An electron around a charged core in a ring with Neumann walls: local-energy bounds

In effective atomic units, H = −½∇² − 1/r acts in the 2D continuum region 1 < r < 4, with ∂ψ/∂r = 0 at r = 1 and ∂ψ/∂r = 0 at r = 4. States go as e^(imφ). Bound E, the lowest level with m = −1, from both sides. Levels are counted within that sector.

Bounds, including intermediate ones, are rounded outwards (lower ones down, upper ones up). Gaps and shortfalls come from the printed numbers.

Since −1/r ≥ −1, and the lowest level without it is at least 0.08451, E ≥ −0.9155.

Put r = 1 + 3x and write the radial function as f(x). On 0 < x < 1,
  Hf = [−(1 + 6x + 9x²)f″ − (3 + 9x)f′ − (9 + 54x)f]/(18 + 108x + 162x²).
The boundary conditions are f′(0) = 0 and f′(1) = 0. If f > 0 inside, E lies between the extremes of the local energy e = Hf/f (Barta).

Degree 0 allows:
  f = 1,
  f′ = 0,
  f″ = 0,
  e = (−1 − 6x)/(2 + 12x + 18x²).
Expand both polynomials in x^j(1 − x)^(2 − j):
j | numerator | denominator | ratio
0 | −1 | 2 | −0.500
1 | −8 | 16 | −0.500
2 | −7 | 32 | −0.219
The denominators are positive, so f has no other zero and e is a weighted mean of the ratios. Rows 0 and 2, rounded outwards, prove −0.500 ≤ E ≤ −0.218.

Degree 5 does better:
  f = 3 − 5x² + 7x³ − 4x⁴ + x⁵,
  f′ = −10x + 21x² − 16x³ + 5x⁴,
  f″ = −10 + 42x − 48x² + 20x³,
  e = (−17 − 114x − 42x² − 44x³ + 99x⁴ − 18x⁵ − 54x⁶)/(54 + 324x + 396x² − 414x³ − 126x⁴ + 720x⁵ − 540x⁶ + 162x⁷).
Expand both polynomials in x^j(1 − x)^(7 − j):
j | numerator | denominator | ratio
0 | −17 | 54 | −0.3148
1 | −233 | 702 | −0.3319
2 | −1083 | 3474 | −0.3117
3 | −2559 | 8316 | −0.3077
4 | −3372 | 10548 | −0.3197
5 | −2472 | 7812 | −0.3164
6 | −982 | 3168 | −0.3100
7 | −190 | 576 | −0.3299
Rows 1 and 3, rounded outwards, prove −0.3320 ≤ E ≤ −0.3077. Subdivision sharpens that to −0.3299 ≤ E ≤ −0.3144, with e least at x = 1.

The next level in the sector is Δ ≈ 0.583 higher. Polynomials fitted to flatten e about a numerical solution's energy, checked exactly, give:
degree | lower | upper | gap/Δ | seconds
2 | −0.50 | −0.21 | 0.50 | 0.003
4 | −0.332 | −0.303 | 0.050 | 0.01
6 | −0.3204 | −0.3143 | 0.010 | 0.01
8 | −0.3185 | −0.3168 | 0.0029 | 0.02
11 | −0.31774 | −0.31763 | 1.9e-4 | 0.02
14 | −0.3176891 | −0.3176827 | 1.1e-5 | 0.03
18 | −0.31768598 | −0.31768585 | 2.2e-7 | 0.04

At E ≈ −0.3177 the eigenfunction's series begins 1 − 1.64x² + 1.64x³ + 3.51x⁴ − 20.0x⁵, and f/3 begins 1 − 1.67x² + 2.33x³ − 1.33x⁴ + 0.333x⁵. The printed f of degree 5 has ⟨r⟩ ≈ 2.578, against 2.582 for the eigenfunction (both uncertified). Its bounds are 0.027 Δ apart, while its mean energy is only 1.1e-5 Δ above E (from unrounded values). The comparison bound falls short of the best upper bound by 1.0 Δ (potential's minimum).

Local-energy bounds on the same level as the outer wall moves:
outer wall's r | lower | upper
3.1 | −0.36013 | −0.36012
3.7 | −0.33006 | −0.33005
4 | −0.31769 | −0.31768
4.9 | −0.28951 | −0.28950
Enlarging the cavity from 3.1 to 3.7 raises the level, which couldn't happen with ψ = 0 on that wall.